One biased qubit and two modes with transverse and longitudinal coupling

With Pauli matrices X, Y, Z and untruncated oscillators a and b, in units of a's quantum,
H = 0.5X + a†a + 0.5b†b + 0.5X(a + a†) + Z(b + b†).
Bound the ground energy E from below, by sums of squares and by constraints on the ground state's moments.

Bounds are rounded outwards (lower ones down, upper ones up). Gaps and percentages come from the printed numbers, unless stated otherwise.

H is real and commutes with X(−1)^(b†b). A Ritz state with up to 20 quanta gives E ≤ −2.06879, which is S ≈ 1.57 below the uncoupled level at −0.500. Dropping the squares A†A with A = 0.5X + a and 0.5A†A with A = 2Z + b leaves −2.25 + 0.5X, so E ≥ −2.7500, a gap of 0.43 S.

Any other squares A†A may be dropped too, if what remains acts on the qubit alone. Letting A combine a, a†, b, b† and qubit operators of the same symmetry gives −2.3806, closing 54% of that gap. Further terms in A, the best pair first, with the runners-up in brackets:
iYb and iYb†: −2.1777, 84% closed (in their place, the pair with iYa would reach about −2.1777 and that with Xb −2.3123).
Zb and Zb†: −2.1067, 94% closed (in their place, the pair with Xb would reach about −2.1126 and that with Xa −2.1767).

Pruned and rounded, such a certificate is H = R + Σ Qᵢⱼvᵢ†vⱼ, with Q positive semidefinite and given by its lower triangle:
v = (1, X, a, a†, iYb, iYb†, Zb, Zb†),
Q = [0.077; 0.264, 2.006; −0.025, 0.288, 0.974; 0.025, 0.212, 0, 0.026; −0.142, −0.882, −0.01, −0.095, 0.414; 0.011, −0.098, −0.095, −0.01, 0.023, 0.023; 0.029, −0.076, −0.01, −0.013, 0.014, 0.024, 0.048; −0.009, 0.077, 0.013, 0.01, −0.024, −0.014, −0.023, 0.015].
Expanding reproduces H's terms with oscillators, for example:
Xa: 0.288 + 0.212 = 0.5
Zb: 0.029 − 0.009 + 0.882 + 0.098 = 1
a†a: 0.974 + 0.026 = 1
b†b: 0.414 + 0.023 + 0.048 + 0.015 = 0.5
a: −0.025 + 0.025 = 0
iYb: −0.142 − 0.011 + 0.076 + 0.077 = 0
b²: 0.023 − 0.023 = 0
iYab: 0.095 − 0.095 = 0
iYb†a: 0.01 − 0.01 = 0
Zab: 0.013 − 0.013 = 0
What remains is R = −2.147, so E ≥ −2.147. This short version closes 89% of the first gap.

Allowing every A that is linear in the oscillators is the same as minimizing ⟨H⟩ over moments of degree 2 with all ⟨A†A⟩ ≥ 0, and gives −2.1066. An eigenstate also has ⟨[H, O]⟩ = 0, which that optimum violates. For example, with shares from unrounded bounds:
[H, Zb] = −1 − iYb − 0.5Zb − i(Yab + Ya†b) has the mean 0.15. Imposed alone, it closes 63% of what is left.
[H, iYb] = X − 0.5iYb − Zb − Zab − Za†b + 2(Xb² + Xb†b) has the mean −0.097. Imposed alone, it closes under 1% of what is left.
[H, Xa] = −0.5 − Xa + 2i(Yab + Yb†a) has the mean 0.0091. Imposed alone, it closes under 1% of what is left.
A ground state has ⟨O†[H, O]⟩ ≥ 0 as well, since O cannot lower its energy. The cases that limit the fourth moments are
O = a²: ⟨Xa†²a + 2a†²a²⟩ ≤ 0.
O = ab: ⟨Za†b†a + 0.5Xa†b†b + 1.5a†b†ab⟩ ≤ 0.
O = b²: ⟨2Zb†²b + b†²b²⟩ ≤ 0.

In the table O runs over the products whose commutator fits the degree, and ⟨Oᵢ†[H, Oⱼ]⟩ is a positive matrix.
constraints | moments | lower bound | gap/S | time
degree 2: squares | 17 | −2.1066 | 0.024 | 8 ms
and [H, O] | 17 | −2.0751 | 0.0040 | 9 ms
and O†[H, O] | 17 | −2.0750 | 0.0040 | 10 ms
degree 4: squares alone | 75 | −2.1066 | 0.024 | 40 ms
and O†[H, O] for O = a², ab, b² | 75 | −2.0750 | 0.0040 | 20 ms
and [H, O] | 75 | −2.0702 | 9.0e-4 | 30 ms
and O†[H, O] | 75 | −2.06899 | 1.3e-4 | 40 ms
Squares of degree 4 alone gain nothing, as their quartic terms cannot cancel. The solver's residuals are bounded with the ground state's ‖aᵏψ‖ ≤ 0.5ᵏ and ‖bᵏψ‖ ≤ 2ᵏ, which follow from taking those powers for O. Maximizing ⟨H⟩ under the last row's constraints gives E ≤ −2.0671 with no trial state.

With ⟨H⟩ held below the Ritz bound, the sixth row encloses these moments of the equal mixture of ground states:
moment | first row's optimum (uncertified) | proved
⟨X⟩ | −0.208 | [−0.17, −0.15]
⟨Xa⟩ | −0.093 | [−0.077, −0.072]
⟨Zb⟩ | −1.891 | [−1.93, −1.89]
⟨a²⟩ | 0.047 | [0.036, 0.039]
⟨a†a⟩ | 0.022 | [0.010, 0.014]
⟨b†b⟩ | 3.702 | [3.73, 3.84]